A characteristic polynomial for hard-core bosons on two triangles that share a side

The bonds ⟨ij⟩ are 1–2, 1–3, 2–3, 2–4, 3–4. N bosons, at most one to a site, have H = Σ [V nᵢnⱼ − t(bᵢ†bⱼ + bⱼ†bᵢ)]. Enclose the lowest eigenvalue E₀ for
  (a) N = 2; t = 2; V = 3
  (b) N = 2; t = 3; V = 4
  (c) N = 2; t = 1; V = 3
  (d) N = 2; t = 1; V = 4

Bounds are rounded outwards (lower ones down, upper ones up). Percentages come from the rounded numbers as printed.

(a) No off-diagonal element is positive, so by Perron–Frobenius some ground state is nonnegative and has every symmetry. Up to the site permutations (1 4) and (2 3), the amplitudes (with their weights) are ψ₁ on 1100 (4), ψ₂ on 1001 (1), ψ₃ on 0110 (1). The weight w counts the configurations that share an amplitude. H is symmetric for the squared norm Σ wψ², and ⟨H⟩ = Σ wψ(Hψ)/Σ wψ². On the amplitudes, H acts as
  (Hψ)₁ = ψ₁ − 2ψ₂ − 2ψ₃
  (Hψ)₂ = −8ψ₁
  (Hψ)₃ = −8ψ₁ + 3ψ₃
The sums of the principal minors, size by size, are 1 + 3 = 4; −16 − 13 = −29; −48. So q(x) = det(x − H) = x³ − 4x² − 29x + 48.

Expand about a whole number just below the spectrum: q(−5 + u) = u³ − 19u² + 86u − 32. The roots u are real because H is Hermitian, and positive because the signs alternate. With cₖ the coefficient of uᵏ, Σ 1/u = −c₁/c₀ and Σ 1/u² = (c₁² − 2c₀c₂)/c₀², and each sum exceeds the term of the lowest root. Σ 1/u = 43/16 gives E₀ ≥ −4.6280 (Newton's step), and Σ 1/u² = (86² − 2·32·19)/32² gives E₀ ≥ −5 + 32/√6180 ≥ −4.5930. The quotient of the sums is a weighted mean of the roots, so E₀ ≤ −5 + 86·32/6180 ≤ −4.5546. The trial state ψ = (3, 5, 3) has Hψ = (−13, −24, −15) and ⟨H⟩ = (−156 − 120 − 45)/(36 + 25 + 9) = −321/70 ≤ −4.5857.

Hence −4.5930 ≤ E₀ ≤ −4.5857, a gap of 0.16% of the trial energy's depth below the best unsymmetrized configuration (at 0). Numerically (uncertified) E₀ ≈ −4.59190, so the upper bound has 85% of the slack.

(b) Now
  (Hψ)₁ = ψ₁ − 3ψ₂ − 3ψ₃
  (Hψ)₂ = −12ψ₁
  (Hψ)₃ = −12ψ₁ + 4ψ₃
The minors add to 1 + 4 = 5; −36 − 32 = −68; −144. So q(x) = x³ − 5x² − 68x + 144.

Now q(−8 + u) = u³ − 29u² + 204u − 144. Σ 1/u = 17/12 gives E₀ ≥ −7.2942, and Σ 1/u² = (204² − 2·144·29)/144² gives E₀ ≥ −8 + 144/√33264 ≥ −7.2105. Their quotient gives E₀ ≤ −8 + 204·144/33264 ≤ −7.1168. The trial state ψ = (3, 5, 3) has Hψ = (−21, −36, −24) and ⟨H⟩ = (−252 − 180 − 72)/(36 + 25 + 9) = −36/5 = −7.2.

Hence −7.2105 ≤ E₀ ≤ −7.2, a gap of 0.15% of the trial energy's depth below the best unsymmetrized configuration (at 0). Numerically E₀ ≈ −7.2072, so the upper bound has 69% of the slack.

(c) Now
  (Hψ)₁ = 2ψ₁ − ψ₂ − ψ₃
  (Hψ)₂ = −4ψ₁
  (Hψ)₃ = −4ψ₁ + 3ψ₃
The minors add to 2 + 3 = 5; −4 + 2 = −2; −12. So q(x) = x³ − 5x² − 2x + 12.

Now q(−2 + u) = u³ − 11u² + 30u − 12. Σ 1/u = 5/2 gives E₀ ≥ −1.6000, and Σ 1/u² = (30² − 2·12·11)/12² gives E₀ ≥ −2 + 12/√636 ≥ −1.5242. Their quotient gives E₀ ≤ −2 + 30·12/636 ≤ −1.4339. The trial state ψ = (3, 8, 3) has Hψ = (−5, −12, −3) and ⟨H⟩ = (−60 − 96 − 9)/(36 + 64 + 9) = −165/109 ≤ −1.5137.

Hence −1.5242 ≤ E₀ ≤ −1.5137, a gap of 0.69% of the trial energy's depth below the best unsymmetrized configuration (at 0). Numerically E₀ ≈ −1.5188, so the lower bound has 51% of the slack.

(d) Now
  (Hψ)₁ = 3ψ₁ − ψ₂ − ψ₃
  (Hψ)₂ = −4ψ₁
  (Hψ)₃ = −4ψ₁ + 4ψ₃
The minors add to 3 + 4 = 7; −4 + 8 = 4; −16. So q(x) = x³ − 7x² + 4x + 16.

Now q(−2 + u) = u³ − 13u² + 44u − 28. Σ 1/u = 11/7 gives E₀ ≥ −1.3637, and Σ 1/u² = (44² − 2·28·13)/28² gives E₀ ≥ −2 + 28/√1208 ≥ −1.1944. Their quotient gives E₀ ≤ −2 + 44·28/1208 ≤ −0.9801. The trial state ψ = (3, 10, 2) has Hψ = (−3, −12, −4) and ⟨H⟩ = (−36 − 120 − 8)/(36 + 100 + 4) = −41/35 ≤ −1.1714.

Hence −1.1944 ≤ E₀ ≤ −1.1714, a gap of 2.0% of the trial energy's depth below the best unsymmetrized configuration (at 0). Numerically E₀ ≈ −1.1755, so the lower bound has 82% of the slack.